Order of two Bloch levels at k = (0, 0, 1) in a body-centred tetragonal lattice with space group I4̄c2

A particle in the infinite continuum has H = −∇² + V, with

V = C₁ + 0.5 C₂ − 0.6 C₃
C₁ = cos 2z
C₂ = cos 2x sin 2z − cos 2y sin 2z
C₃ = sin 2x sin y cos z − sin x sin 2y cos z

The coordinates are the phases bᵢ·r of the conventional cell's reciprocal basis, so ∇² = ∂x² + ∂y² + 0.25∂z², with energies in units of ħ²b₁²/2m. Reciprocal vectors G = (h, j, l) have integer entries with h + j + l even, and |G|² = h² + j² + 0.25l².

At Bloch vector k = (0, 0, 1), sector A is even under (x, y, z) → (−y, −x, −z + π), and odd under (−x, y, z + π). Sector B is odd under (−x, y, z + π) and (−y, −x, −z + π). Bound their lowest levels, E_A and E_B, and Δ = E_B − E_A.

Bounds are rounded outwards (lower ones down, upper ones up). Percentages, and bounds on Δ for this V, come from the printed numbers.

Term by term V ≥ −(1×1 + 0.5×2 + 0.6×2) = −3.2, and subdividing the cell proves V ≥ v = −1.5.

Sector A has symmetrized waves of kinetic energy 0.25, 2.25, 2.25, …, of which eight are needed.

function | kinetic energy t | mean square
f₁ = sin z | 0.25 | 1/2
f₂ = sin 3z | 2.25 | 1/2
f₃ = cos 2x cos z − cos 2y cos z | 4.25 | 1/2
f₄ = sin 2x sin y sin 2z − sin x sin 2y sin 2z | 6 | 1/4
f₅ = cos 2x cos 3z − cos 2y cos 3z | 6.25 | 1/2
f₆ = sin 5z | 6.25 | 1/2
f₇ = sin 2x sin y sin 4z − sin x sin 2y sin 4z | 9 | 1/4
f₈ = cos 2x cos 5z − cos 2y cos 5z | 10.25 | 1/2

C₁f₁ = −(1/2) f₁ + (1/2) f₂
C₂f₁ = (1/2) f₃ − (1/2) f₅
C₃f₁ = (1/2) f₄
Vf₁ = −0.5 f₁ + 0.5 f₂ + 0.25 f₃ − 0.3 f₄ − 0.25 f₅
C₁f₂ = (1/2) f₁ + (1/2) f₆
C₂f₂ = (1/2) f₃ − (1/2) f₈
C₃f₂ = (1/2) f₄ + (1/2) f₇
Vf₂ = 0.5 f₁ + 0.25 f₃ − 0.3 f₄ + 0.5 f₆ − 0.3 f₇ − 0.25 f₈

So f₁ has energy θ = 0.25 − 0.5 = −0.25, and squared couplings (after normalization) w₂ = 0.5² = 0.25, w₃ = 0.25² = 0.0625, w₄ = 0.3²/2 = 0.045 and w₅ = 0.25² = 0.0625. Orthogonal to f₁ and f₂, H ≥ t + v ≥ 2.25 − 1.5 = 0.75. So E = −0.379 is a lower bound if the Schur complement of H − E on f₁ and f₂ is nonnegative. Each other function lowers that by at most the product of its couplings over t + v − E, which leaves 1/2 × [[a, b], [b, c]], with
a = 0.129 − 0.0625/3.129 − 0.045/4.879 − 0.0625/5.129 ≥ 0.0876
c = 2.629 − 0.0625/3.129 − 0.045/4.879 − 0.25/5.129 − 0.045/7.879 − 0.0625/9.129 ≥ 2.5385
|b| = |0.5 − 0.0625/3.129 − 0.045/4.879| ≤ 0.4709
As a > 0 and ac ≥ b², E_A ≥ −0.379. From above, f₁ + u f₂ has energy (−0.25 + u + 2.25 u²)/(1 + u²), and u = −0.19 gives E_A ≤ −0.346.

Sector B starts at t = 0.25, 2.25, 2.25, …, of which nine are needed.

function | t | mean square
g₁ = cos z | 0.25 | 1/2
g₂ = cos 3z | 2.25 | 1/2
g₃ = cos 2x sin z − cos 2y sin z | 4.25 | 1/2
g₄ = sin 2x sin y − sin x sin 2y | 5 | 1/2
g₅ = sin 2x sin y cos 2z − sin x sin 2y cos 2z | 6 | 1/4
g₆ = cos 2x sin 3z − cos 2y sin 3z | 6.25 | 1/2
g₇ = cos 5z | 6.25 | 1/2
g₈ = sin 2x sin y cos 4z − sin x sin 2y cos 4z | 9 | 1/4
g₉ = cos 2x sin 5z − cos 2y sin 5z | 10.25 | 1/2

C₁g₁ = (1/2) g₁ + (1/2) g₂
C₂g₁ = (1/2) g₃ + (1/2) g₆
C₃g₁ = (1/2) g₄ + (1/2) g₅
Vg₁ = 0.5 g₁ + 0.5 g₂ + 0.25 g₃ − 0.3 g₄ − 0.3 g₅ + 0.25 g₆
C₁g₂ = (1/2) g₁ + (1/2) g₇
C₂g₂ = −(1/2) g₃ + (1/2) g₉
C₃g₂ = (1/2) g₅ + (1/2) g₈
Vg₂ = 0.5 g₁ − 0.25 g₃ − 0.3 g₅ + 0.5 g₇ − 0.3 g₈ + 0.25 g₉

Here θ = 0.25 + 0.5 = 0.75, and w₂ = 0.5² = 0.25, w₃ = 0.25² = 0.0625, w₄ = 0.3² = 0.09, w₅ = 0.3²/2 = 0.045 and w₆ = 0.25² = 0.0625. Keeping g₁ and g₂, with E = 0.502 below 2.25 − 1.5:
a = 0.248 − 0.0625/2.248 − 0.09/2.998 − 0.045/3.998 − 0.0625/4.248 ≥ 0.1642
c = 1.748 − 0.0625/2.248 − 0.045/3.998 − 0.25/4.248 − 0.045/6.998 − 0.0625/8.248 ≥ 1.636
|b| = |0.5 + 0.0625/2.248 − 0.045/3.998| ≤ 0.5166
As a > 0 and ac ≥ b², E_B ≥ 0.502. From above, g₁ + u g₂ has energy (0.75 + u + 2.25 u²)/(1 + u²), and u = −0.3 gives E_B ≤ 0.599.

So far 0.848 ≤ Δ ≤ 0.978, which already puts A lower. Now let P project on a sector's n functions of least kinetic energy, listed above or not. Ritz's upper bound ignores the rest. Schur's lower bound keeps the couplings to them, but lowers V to −1.5 among them. Aronszajn's lowers W = V + 1.5 ≥ 0 to WP(PWP)⁻¹PW, and also bounds the second level, which Temple's inequality needs.

sector | n | Ritz (upper) | Schur | Aronszajn | Temple | (upper − best lower)/splitting | time
A | 1 | −0.25 | −0.50 | −0.45 | −0.68 | 22% | 5 ms
A | 3 | −0.346 | −0.379 | −0.378 | −0.420 | 3.5% | 5 ms
A | 7 | −0.354 | −0.376 | −0.375 | −0.410 | 2.3% | 5 ms
A | 16 | −0.37059 | −0.37113 | −0.37112 | −0.37313 | 0.058% | 6 ms
A | 37 | −0.371036 | −0.371054 | −0.371054 | −0.371175 | 0.0020% | 11 ms
B | 1 | 0.75 | 0.21 | 0.28 | no bound | 52% | 5 ms
B | 3 | 0.599 | 0.502 | 0.509 | 0.422 | 9.9% | 5 ms
B | 7 | 0.550 | 0.531 | 0.532 | 0.503 | 2.0% | 5 ms
B | 16 | 0.5375 | 0.5362 | 0.5362 | 0.5311 | 0.14% | 7 ms
B | 37 | 0.536457 | 0.536389 | 0.536390 | 0.535835 | 0.0074% | 10 ms
B | 85 | 0.53639615 | 0.53639611 | 0.53639611 | 0.53639569 | 4.4×10⁻⁶% | 23 ms

Hence 0.90743211 ≤ Δ ≤ 0.90745015, and A is lower. Among all the levels at this k (uncertified), E_A is band 1 and E_B is band 2.

First-order perturbation theory gives Δ = 1. Second order gives −0.25 − 0.25/2 − 0.0625/4 − 0.045/5.75 − 0.0625/6 ≈ −0.409 for A, which is provably too low, by about 4.2% of |Δ|. For B it gives 0.75 − 0.25/2 − 0.0625/4 − 0.09/4.75 − 0.045/5.75 − 0.0625/6 ≈ 0.572, which is provably too high, by about 3.9% of |Δ|.

By Hellmann–Feynman, ⟨C⟩ is a level's slope in that term's amplitude. The means in the converged states are uncertified, and the last column is proved.

term | mean in f₁ | in state A | in g₁ | in state B | Δ without the term
C₁ | −1/2 | −0.66 | 1/2 | 0.16 | [−0.0186, −0.0185]
C₂ | 0 | −0.08 | 0 | −0.15 | [0.926, 0.927]
C₃ | 0 | 0.02 | 0 | 0.07 | [0.923, 0.924]

Removing C₁ reverses the order.